Ising model on the star lattice, with J₁, J₂, J₃, J₄, J₆ and J₇

The infinite star lattice has sites (0,−5), (−5,0), (5,0), (3,1), (1,3), (0,5), repeated with periods (4,4) and (−4,8), with metric R² = x² + xy + y². Each site has a spin σ = ±1, and H = Σ J σᵢσⱼ, counting each pair once, with couplings labelled by symmetry class.

class | R² | example | pairs per site
1 | 3 | (5,0) to (3,1) | 1
2 | 4 | (3,1) to (1,3) | 1/2
3 | 13 | (5,0) to (1,3) | 2
4 | 25 | (5,0) to (0,5) | 1
6 | 28 | (5,0) to (−1,4) | 1
7 | 39 | (−4,1) to (1,3) | 2

Bound the ground-state energy per site, E₀, for (J₁, J₂, J₃, J₄, J₆, J₇) = (4, −3, 1, −1, 2, 1), (6, 4, 3, −1, 1, −2), (8, 1, 2, 8, 8, 7), (12, −9, 2, 2, 1, 1) and (4, 3, 1, 2, −1, 1).

With spatial averages C = ⟨σᵢσⱼ⟩, the energy per site is E = J₁C₁ + (1/2)J₂C₂ + 2J₃C₃ + J₄C₄ + J₆C₆ + 2J₇C₇. An inequality that holds in every state of a small cluster can be averaged over all the cluster's symmetry images. That makes it a linear constraint on these moments in any configuration, periodic or not. Below, a, b, c, … are the values on a cluster's sites, in order, and brackets give the classes of their pairs. Each step adds a constraint that the last optimum violates, and minimizes E again. The steps were picked from a wider search, with the final certificate known.

For (4, −3, 1, −1, 2, 1), E = 4C₁ − (3/2)C₂ + 2C₃ − C₄ + 2C₆ + 2C₇. Term by term, E ≥ −25/2 at the moments (C₁, C₂, C₃, C₄, C₆, C₇) = (−1, 1, −1, 1, −1, −1).
On the triangle a (3,−4), b (5,0), c (1,3) [bc in class 3; ab in 6; ac in 7], ⟨(a+b+c)²⟩ = 3 + 2C₃ + 2C₆ + 2C₇ ≥ 1, as the sum is odd, so L₁ = 1 + C₃ + C₆ + C₇ ≥ 0. It was −2 at the last optimum; now linear programming gives E ≥ −17/2 at (−1, 1, −1, 1, −1, 1).
On the equilateral triangle a (4,−1), b (5,0), c (3,1) [all pairs in class 1], (a+b+c)² ≥ 1 gives L₂ = 1 + 3C₁ ≥ 0. It was −2; now E ≥ −35/6 at (−1/3, 1, −1, 1, −1, 1).
On (5,0), (3,1), (−1,4) [ab in 1; bc in 3; ac in 6], (a+b+c)² ≥ 1 gives L₃ = 1 + C₁ + C₃ + C₆ ≥ 0. It was −4/3, but (−1/3, 1, −1, 1, 1/3, −1/3) still reaches −35/6.
On (3,1), (−4,3), (1,3) [ac in 2; bc in 4; ab in 7], (a+b−c)² ≥ 1 gives L₄ = 1 − C₂ − C₄ + C₇ ≥ 0. It was −4/3; now E ≥ −9/2 at (−1/3, 1, −1, −1/3, 1/3, −1/3).
On (4,−1), (5,0), (1,3) [ab in 1; ac, bc in 3], (a+b+c)² ≥ 1 gives L₅ = 1 + C₁ + 2C₃ ≥ 0. It was −4/3, but (−1/3, 1, −1/3, −1/3, −1/3, −1/3) still reaches −9/2.
On a (4,−1), b (5,0), c (3,1), d (−1,4), e (0,5) [ab, ac, bc, de in 1; cd, ce in 3; ad, be in 4; ae, bd in 6], ⟨(a+b+c+d+e)²⟩ = 5 + 8C₁ + 4C₃ + 4C₄ + 4C₆ ≥ 1, so L₆ = 1 + 2C₁ + C₃ + C₄ + C₆ ≥ 0. It was −2/3; now E ≥ −25/6 at (−1/3, 1/3, −1/3, 1/3, −1/3, −1/3).
The certificate is E + 25/6 = (1/2)L₁ + (2/3)L₂ + L₃ + (3/2)L₄ + (1/2)L₆, in which no term is negative. From above, a search of periodic cells suggests σ = −1 only where 8x + y ≡ 0, 1, 3, 5, 8, 13 mod 16 (24-site cell). Per cell 16 of 24, 4 of 12, 24 of 48, 8 of 24, 20 of 24 and 32 of 48 pairs are antiparallel, and the moments are (−1/3, 1/3, 0, 1/3, −2/3, −1/3), so E₀ = −25/6.
Relative to the ordering energy (a uniformly random configuration’s energy minus this one’s), 25/6, the gap went 200%, 104%, 40%, 40%, 8.0%, 8.0%, 0, and dropping one constraint reopens it to 8.0% (L₁), 32% (L₂), 16% (L₃), 40% (L₄) or 8.0% (L₆). The simpler choice of σ = −1 only where x + y ≡ 0, 3, 5 mod 8 (12-site cell) has moments (−1/3, −1/3, −1/3, 1, −1/3, −1/3), so the certificate's nonzero term is L₆ = 2/3, and it lies (1/2)·(2/3) = 1/3 above the lower bound.

For (6, 4, 3, −1, 1, −2), E = 6C₁ + 2C₂ + 6C₃ − C₄ + C₆ − 4C₇. With L₁ to L₆, E ≥ −34/3 at (−1/3, −1, −1/3, 1, −1/3, 1).
On the sites of L₄, (a−b+c)² ≥ 1 gives L₇ = 1 + C₂ − C₄ − C₇ ≥ 0. It was −2; now E ≥ −8 at (−1/3, −1, −1/3, −1, 1, 1).
The certificate is E + 8 = (1/2)L₂ + (5/2)L₅ + L₆ + 2L₇ + 2(1 − C₇). Take σ = −1 only at (1,−4), (3,−4), (7,0), (−4,1), (3,1), (−4,3), (1,3), (0,5), (5,7), with periods (12,0), (0,12) (18-site cell). Per cell 12 of 18, 3 of 9, 24 of 36, 6 of 18, 12 of 18 and 0 of 36 pairs are antiparallel, and the moments are (−1/3, 1/3, −1/3, 1/3, −1/3, 1), so E₀ = −8.
Relative to the ordering energy, 8, the gap went 42%, 0, and dropping one constraint reopens it to 13% (L₂), 42% (L₅), 17% (L₆) or 42% (L₇). The simpler choice of σ = −1 only where x − y ≡ 2 mod 3 (6-site cell) has moments (1, −1, −1, −1, −1, 1), so the certificate's nonzero term is L₂ = 4, and it lies (1/2)·4 = 2 above the lower bound.

For (8, 1, 2, 8, 8, 7), E = 8C₁ + (1/2)C₂ + 4C₃ + 8C₄ + 8C₆ + 14C₇. With L₁ to L₇, E ≥ −53/2 at (0, −1, 1, −1, −1, −1).
On (4,−1), (5,0), (0,5) [ab in 1; bc in 4; ac in 6], (a+b+c)² ≥ 1 gives L₈ = 1 + C₁ + C₄ + C₆ ≥ 0. It was −1; now E ≥ −45/2 at (0, −1, 0, −1, 0, −1).
On (3,−4), (−4,1), (1,3) [all pairs in class 7], (a+b+c)² ≥ 1 gives L₉ = 1 + 3C₇ ≥ 0. It was −2; now E ≥ −29/2 at (1/3, −1, −1/3, −1, −1/3, −1/3).
On the sites of L₄, (a+b+c)² ≥ 1 gives L₁₀ = 1 + C₂ + C₄ + C₇ ≥ 0. It was −4/3; now E ≥ −83/6 at (1/3, 1/3, −1/3, −1, −1/3, −1/3).
The certificate is E + 83/6 = 2L₁ + 2L₆ + 4L₈ + (23/6)L₉ + (1/2)L₁₀ + (3/2)(1 + C₄). Take σ = −1 only where x − y ≡ 2, 5, 17, 19, 31, 34, 38, 46 mod 48 (24-site cell). Per cell 8 of 24, 4 of 12, 32 of 48, 24 of 24, 16 of 24 and 32 of 48 pairs are antiparallel, which matches the optimum, so E₀ = −83/6.
Relative to the ordering energy, 83/6, the gap went 92%, 63%, 4.8%, 0, and dropping one constraint reopens it to 19% (L₁), 6.4% (L₆), 19% (L₈), 55% (L₉) or 4.8% (L₁₀). For general couplings the multipliers are (2J₃ + J₆ − J₁)/2 on L₁, (J₁ + 2J₃ − J₆)/2 on L₆, J₆ − 2J₃ on L₈, (J₁ − J₂ − 2J₃ − J₆ + 4J₇)/6 on L₉, J₂/2 on L₁₀ and (2J₃ + 2J₄ − J₁ − J₂ − J₆)/2 on (1 + C₄). Varying J₇ alone, the proof holds for J₇ ≥ 5/4. Below 5/4 the structure is beaten by σ = −1 only where x − y ≡ 2 mod 3 (6-site cell), with moments (1, −1, −1, −1, −1, 1).

For (12, −9, 2, 2, 1, 1), E = 12C₁ − (9/2)C₂ + 4C₃ + 2C₄ + C₆ + 2C₇. With L₁ to L₁₀, E ≥ −23/2 at (−1/3, 1, −1/3, −1, 1, −1/3).
On (5,0), (3,1), (0,5) [ab in 1; bc in 3; ac in 4], (a+b+c)² ≥ 1 gives L₁₁ = 1 + C₁ + C₃ + C₄ ≥ 0. It was −2/3; now E ≥ −65/6 at (−1/3, 1, −1/3, −1/3, 1/3, −1/3).
The certificate is E + 65/6 = (8/3)L₂ + L₅ + L₆ + (2/3)L₉ + L₁₁ + (9/2)(1 − C₂). Take σ = −1 only where 5x + y ≡ 1, 4, 11, 13, 20, 23 mod 24 (12-site cell). Per cell 8 of 12, 0 of 6, 16 of 24, 8 of 12, 4 of 12 and 16 of 24 pairs are antiparallel, which matches the optimum, so E₀ = −65/6.
Relative to the ordering energy, 65/6, the gap went 6.2%, 0, and dropping one constraint reopens it to 43% (L₂), 6.2% (L₆) or 6.2% (L₁₁). Dropping just L₅ or L₉ costs nothing. For general couplings the multipliers are (2J₁ − 2J₃ − J₄ − 2J₆)/6 on L₂, (2J₃ − J₄)/2 on L₅, J₆ on L₆, 2J₇/3 on L₉, J₄ − J₆ on L₁₁ and −J₂/2 on (1 − C₂). Varying J₆ alone, the proof holds for 0 ≤ J₆ ≤ 2. Below 0 the structure is beaten by σ = +1 only where y ≡ 0 mod 2 (6-site cell), with moments (−1/3, 1, −1/3, −1/3, 1, −1/3).

For (4, 3, 1, 2, −1, 1), E = 4C₁ + (3/2)C₂ + 2C₃ + 2C₄ − C₆ + 2C₇. With L₁ to L₁₁, E ≥ −29/6 at (−1/3, −1/3, −1/3, −1/3, 1, −1/3).
On a (5,0), b (7,0), c (3,1), d (8,1), e (1,3), f (8,3), g (0,5), k (0,7) [ac, bd, eg in 1; ab, ce, df, gk in 2; ad, ae, bc, bf, cg, ek in 3; ag, cd in 4; af, be, ck in a further class 5, with R² = 27; ak, bg, cf, de in 7; dg, fk in a further class 8′, with R² = 48; bk, ef in a further class 9, with R² = 49; dk, fg in a further class 10, with R² = 52], ⟨(2a+b+c+d+e−f+g+k)²⟩ = 11 + 8C₁ + 6C₂ + 12C₃ + 6C₄ + 6C₇ ≥ 1, so L₁₂ = 5 + 4C₁ + 3C₂ + 6C₃ + 3C₄ + 3C₇ ≥ 0. It was −4/3; now E ≥ −9/2 at (−1/3, −1/9, −1/9, −5/9, 1, −1/3).
On the sites of L₈, (b+c−a)² ≥ 1 gives L₁₃ = 1 − C₁ + C₄ − C₆ ≥ 0. It was −2/9; now E ≥ −79/18 at (−1/3, −1/3, −1/9, −1/3, 1, −1/3).
On the sites of L₁, (a−b+c)² ≥ 1 gives L₁₄ = 1 − C₃ − C₆ + C₇ ≥ 0. It was −2/9; now E ≥ −77/18 at (−1/3, −5/9, −1/9, −1/3, 1, −1/9).
On (5,0), (−4,3), (0,5) [ac in 4; bc in 6; ab in a further class 11, with R² = 63], (a−b+c)² ≥ 1 gives 1 + C₄ − C₆ − C₁₁ ≥ 0. On (1,−4), (−5,0), (1,3) [ab in 6; ac in 9; bc in 11], (b+c−a)² ≥ 1 gives 1 − C₆ − C₉ + C₁₁ ≥ 0. On a (1,−4), b (−4,1), c (3,1), d (−4,3), e (1,3) [bd, ce in 2; ab, de in 4; ac, ad, be, cd in 7; ae, bc in 9], ⟨(a+b+c+d+e)²⟩ = 5 + 4C₂ + 4C₄ + 8C₇ + 4C₉ ≥ 1, so 1 + C₂ + C₄ + 2C₇ + C₉ ≥ 0. Adding these three cancels C₉ and C₁₁ and leaves L₁₅ = 3 + C₂ + 2C₄ − 2C₆ + 2C₇ ≥ 0. It was −4/9; now E ≥ −73/18 at (−1/3, −1, −1/9, −1/3, 1, 1/3).
The certificate is E + 73/18 = (8/9)L₂ + (1/3)L₁₂ + (1/2)L₁₅. Take σ = −1 only where 7x + y ≡ 1, 2, 3, 5, 9, 10, 18, 19, 23 mod 24 (36-site cell). Per cell 24 of 36, 14 of 18, 40 of 72, 28 of 36, 4 of 36 and 32 of 72 pairs are antiparallel, and the moments are (−1/3, −5/9, −1/9, −5/9, 7/9, 1/9), so E₀ = −73/18.
Relative to the ordering energy, 73/18, the gap went 19%, 11%, 8.2%, 5.5%, 0, and dropping one constraint reopens it to 44% (L₂), 11% (L₁₂) or 5.5% (L₁₅). The simpler choice of σ = −1 only where 5x + y ≡ 1, 4, 8, 11, 13, 23 mod 24 (12-site cell) has moments (−1/3, 1/3, −1/3, −1/3, 1, −1/3), so the certificate's nonzero term is L₁₂ = 2/3, and it lies (1/3)·(2/3) = 2/9 above the lower bound.

The searches whose results were kept took 0.7 s.